An atom without the Pauli principle: 8 bosons around a charge 16

In atomic units and in the continuum, eight bosons of unit mass around a fixed charge 16 have H = Σ (pᵢ²/2 − 16/rᵢ) + Σ 1/rᵢⱼ, with 28 pairs. Bound the lowest energy E.

Final and intermediate bounds are rounded outwards (lower ones down, upper ones up). Gaps and percentages come from the printed numbers.

1. No repulsion. All 8 can be in 1s, so E ≥ −8·16²/2 = −1024.

2. Pair projections. Let Pᵢ project particle i on e^(−16r), outside which its energy is at least −32. Two particles in e^(−16r) have ⟨r₁₂⟩ = 35/256, so by Cauchy–Schwarz 1/rᵢⱼ ≥ (256/35)PᵢPⱼ. With n = Σ Pᵢ,
H ≥ −256 − 96n + (128/35)n(n − 1).
Raising n lowers this while n < 105/8, so the worst n is 8: E ≥ −256 − 768 + 204.8 = −819.2.

3. Hulthén screening. With v = δ/(e^(δr) − 1), 8 bosons in the potential −16v have at least S = −4(16 − δ/2)² = −1024 + 64δ − δ². A cloud with potential Q(1/r − v) turns p²/2 − 16/r into Q/16 of the screened operator plus 1 − Q/16 of the bare one, and each is filled separately. The kernel w = 1/r − v has a positive Fourier transform (Mathieu's inequality), and w(0) = δ/2. So the w-energy of 8 unit charges and a central −Q, self-energies included, isn't negative: Σ 1/rᵢⱼ ≥ QΣ w(rᵢ) − (8 + Q²)δ/4. The rows show the best Q from a scan of integers, and a few others.
Q = 4: E ≥ (1/4)S − (3/4)·1024 − (8/4 + 16/4)δ ≥ −1024 + 10δ − 0.25δ², at least −924 for δ = 20.
Q = 6: E ≥ (3/8)S − (5/8)·1024 − (8/4 + 36/4)δ ≥ −1024 + 13δ − 0.375δ², at least −911.4 for δ = 17.
Q = 8: E ≥ (1/2)S − (1/2)·1024 − (8/4 + 64/4)δ ≥ −1024 + 14δ − 0.5δ², at least −926 for δ = 14.

4. Onsager's inequality with a fitted potential. The kernel (1 − e^(−μr))/r < 1/r is positive definite, and completing its square about a potential u(r)/r with u(0) = 0 gives Σ 1/rᵢⱼ ≥ Σ u(rᵢ)/rᵢ − ½∫(u′² + u″²/μ²)dr − 4μ. Choose a positive orbital φ with the cusp 16, and read off the Φ = u/r that makes it the ground state of p²/2 − 16/r + Φ. The rows are at and near φ's optimized power.
For φ = y^0.3·e^(−13.9r) with y = 1/(1 + 7r), the level is −96.605 and Φ = 43.89y + 9.555y². Then u′ = 34.335y² + 19.11y³, u″ = −7(68.67y³ + 57.33y⁴) and dr = −dy/(7y²), so
∫u′² = (34.335²/3 + 34.335·9.555 + 0.8·9.555²)/7 ≤ 113.5, ∫u″² = 7·(0.8·34.335² + 4·34.335·9.555 + 36·9.555²/7) ≤ 19080,
and μ = 17 gives E ≥ −8·96.605 − 113.5/2 − 19080/(2·17²) − 68 ≥ −930.7.
For φ = y^0.7·e^(−12.5r) with y = 1/(1 + 5r), the level is −78.125 and Φ = 61.25y + 14.875y². Then u′ = 46.375y² + 29.75y³, u″ = −5(92.75y³ + 89.25y⁴) and dr = −dy/(5y²), so
∫u′² = (46.375²/3 + 46.375·14.875 + 0.8·14.875²)/5 ≤ 316.8, ∫u″² = 5·(0.8·46.375² + 4·46.375·14.875 + 36·14.875²/7) ≤ 28090,
and μ = 20 gives E ≥ −8·78.125 − 316.8/2 − 28090/(2·20²) − 80 ≥ −898.6.
For φ = y·e^(−12.2r) with y = 1/(1 + 3.8r), the level is −74.42 and Φ = 60.8y + 14.44y². Then u′ = 46.36y² + 28.88y³, u″ = −3.8(92.72y³ + 86.64y⁴) and dr = −dy/(3.8y²), so
∫u′² = (46.36²/3 + 46.36·14.44 + 0.8·14.44²)/3.8 ≤ 408.6, ∫u″² = 3.8·(0.8·46.36² + 4·46.36·14.44 + 36·14.44²/7) ≤ 20790,
and μ = 17 gives E ≥ −8·74.42 − 408.6/2 − 20790/(2·17²) − 68 ≥ −903.7.

5. A trial state. All 8 in e^(−ζr), where ⟨1/r₁₂⟩ = 5ζ/8, have ⟨H⟩ = 4ζ² − 128ζ + 35ζ/2. At ζ = 221/16, E ≤ −8·(221/16)²/2 = −48841/64 ≤ −763.1.

Result: −819.2 ≤ E ≤ −763.1. Relative to the trial energy's rise above step 1, 260.9, the gaps are 21.5% (pair projections), 56.8% (Onsager, Hulthén cloud) and 51.9% (Onsager, fitted orbital). The best product state has −765.9 (uncertified), 53.3 above the lower bound and 2.8 below the upper. For the power 0.7, the terms in μ come to about 115.1, or 84.9% of that bound's gap of 135.5.

Second case. Eight bosons of unit mass around a fixed charge 24 have H = Σ (pᵢ²/2 − 24/rᵢ) + Σ 1/rᵢⱼ, with 28 pairs.

1. No repulsion. All 8 can be in 1s, so E ≥ −8·24²/2 = −2304.

2. Pair projections. Let Pᵢ project particle i on e^(−24r), outside which its energy is at least −72. Two particles in e^(−24r) have ⟨r₁₂⟩ = 35/384, so by Cauchy–Schwarz 1/rᵢⱼ ≥ (384/35)PᵢPⱼ. With n = Σ Pᵢ,
H ≥ −576 − 216n + (192/35)n(n − 1).
Raising n lowers this while n < 315/16, so the worst n is 8: E ≥ −576 − 1728 + 307.2 = −1996.8.

3. Onsager's inequality with a fitted potential. The kernel (1 − e^(−μr))/r < 1/r is positive definite, and completing its square about a potential u(r)/r with u(0) = 0 gives Σ 1/rᵢⱼ ≥ Σ u(rᵢ)/rᵢ − ½∫(u′² + u″²/μ²)dr − 4μ.
For φ = y^0.2·e^(−21.6r) with y = 1/(1 + 12r), the level is −233.28 and Φ = 80.64y + 17.28y². Then u′ = 63.36y² + 34.56y³, u″ = −12(126.72y³ + 103.68y⁴) and dr = −dy/(12y²), so
∫u′² = (63.36²/3 + 63.36·17.28 + 0.8·17.28²)/12 ≤ 222.7, ∫u″² = 12·(0.8·63.36² + 4·63.36·17.28 + 36·17.28²/7) ≤ 109600,
and μ = 30 gives E ≥ −8·233.28 − 222.7/2 − 109600/(2·30²) − 120 ≥ −2158.5.
For φ = y^0.46·e^(−20.78r) with y = 1/(1 + 7r), the level is −215.9042 and Φ = 89.4516y + 16.4542y². Then u′ = 72.9974y² + 32.9084y³, u″ = −7(145.9948y³ + 98.7252y⁴) and dr = −dy/(7y²), so
∫u′² = (72.9974²/3 + 72.9974·16.4542 + 0.8·16.4542²)/7 ≤ 456.3, ∫u″² = 7·(0.8·72.9974² + 4·72.9974·16.4542 + 36·16.4542²/7) ≤ 73220,
and μ = 26 gives E ≥ −8·215.9042 − 456.3/2 − 73220/(2·26²) − 104 ≥ −2113.6.
For φ = y^0.9·e^(−20.4r) with y = 1/(1 + 4r), the level is −208.08 and Φ = 87.84y + 13.68y². Then u′ = 74.16y² + 27.36y³, u″ = −4(148.32y³ + 82.08y⁴) and dr = −dy/(4y²), so
∫u′² = (74.16²/3 + 74.16·13.68 + 0.8·13.68²)/4 ≤ 749.4, ∫u″² = 4·(0.8·74.16² + 4·74.16·13.68 + 36·13.68²/7) ≤ 37690,
and μ = 20 gives E ≥ −8·208.08 − 749.4/2 − 37690/(2·20²) − 80 ≥ −2166.5.

4. A trial state. All 8 in e^(−ζr), where ⟨1/r₁₂⟩ = 5ζ/8, have ⟨H⟩ = 4ζ² − 192ζ + 35ζ/2. At ζ = 349/16, E ≤ −8·(349/16)²/2 = −121801/64 ≤ −1903.1.

Result: −1996.8 ≤ E ≤ −1903.1. Relative to the trial energy's rise above step 1, 400.9, the gaps are 23.4% (pair projections) and 52.5% (Onsager, fitted orbital). The best product state has −1905.8 (uncertified). For the power 0.46, the terms in μ come to about 158.2, or 75.2% of that bound's gap of 210.5.

Third case. Eight bosons of unit mass around a fixed charge 48 have H = Σ (pᵢ²/2 − 48/rᵢ) + Σ 1/rᵢⱼ, with 28 pairs.

1. No repulsion. All 8 can be in 1s, so E ≥ −8·48²/2 = −9216.

2. Pair projections. Let Pᵢ project particle i on e^(−48r), outside which its energy is at least −288. Two particles in e^(−48r) have ⟨r₁₂⟩ = 35/768, so by Cauchy–Schwarz 1/rᵢⱼ ≥ (768/35)PᵢPⱼ. With n = Σ Pᵢ,
H ≥ −2304 − 864n + (384/35)n(n − 1).
Raising n lowers this while n < 315/8, so the worst n is 8: E ≥ −2304 − 6912 + 614.4 ≥ −8602.

3. Onsager's inequality with a fitted potential. The kernel (1 − e^(−μr))/r < 1/r is positive definite, and completing its square about a potential u(r)/r with u(0) = 0 gives Σ 1/rᵢⱼ ≥ Σ u(rᵢ)/rᵢ − ½∫(u′² + u″²/μ²)dr − 4μ.
For φ = y^0.1·e^(−45.6r) with y = 1/(1 + 24r), the level is −1039.68 and Φ = 167.04y + 31.68y². Then u′ = 135.36y² + 63.36y³, u″ = −24(270.72y³ + 190.08y⁴) and dr = −dy/(24y²), so
∫u′² = (135.36²/3 + 135.36·31.68 + 0.8·31.68²)/24 ≤ 466.7, ∫u″² = 24·(0.8·135.36² + 4·135.36·31.68 + 36·31.68²/7) ≤ 887400,
and μ = 60 gives E ≥ −8·1039.68 − 466.7/2 − 887400/(2·60²) − 240 ≥ −8915.
For φ = y^0.21·e^(−44.64r) with y = 1/(1 + 16r), the level is −996.3648 and Φ = 203.7504y + 32.5248y². Then u′ = 171.2256y² + 65.0496y³, u″ = −16(342.4512y³ + 195.1488y⁴) and dr = −dy/(16y²), so
∫u′² = (171.2256²/3 + 171.2256·32.5248 + 0.8·32.5248²)/16 ≤ 1012, ∫u″² = 16·(0.8·171.2256² + 4·171.2256·32.5248 + 36·32.5248²/7) ≤ 818800,
and μ = 60 gives E ≥ −8·996.3648 − 1012/2 − 818800/(2·60²) − 240 ≥ −8831.
For φ = y^0.4·e^(−44.8r) with y = 1/(1 + 8r), the level is −1003.52 and Φ = 168.96y + 17.92y². Then u′ = 151.04y² + 35.84y³, u″ = −8(302.08y³ + 107.52y⁴) and dr = −dy/(8y²), so
∫u′² = (151.04²/3 + 151.04·17.92 + 0.8·17.92²)/8 ≤ 1321, ∫u″² = 8·(0.8·151.04² + 4·151.04·17.92 + 36·17.92²/7) ≤ 245900,
and μ = 40 gives E ≥ −8·1003.52 − 1321/2 − 245900/(2·40²) − 160 ≥ −8926.

4. A trial state. All 8 in e^(−ζr), where ⟨1/r₁₂⟩ = 5ζ/8, have ⟨H⟩ = 4ζ² − 384ζ + 35ζ/2. At ζ = 733/16, E ≤ −8·(733/16)²/2 = −537289/64 ≤ −8395.

Result: −8602 ≤ E ≤ −8395. Relative to the trial energy's rise above step 1, 821, the gaps are 25.2% (pair projections) and 53.1% (Onsager, fitted orbital). The best product state has −8398 (uncertified). For the power 0.21, the terms in μ come to about 354, or 81.2% of that bound's gap of 436.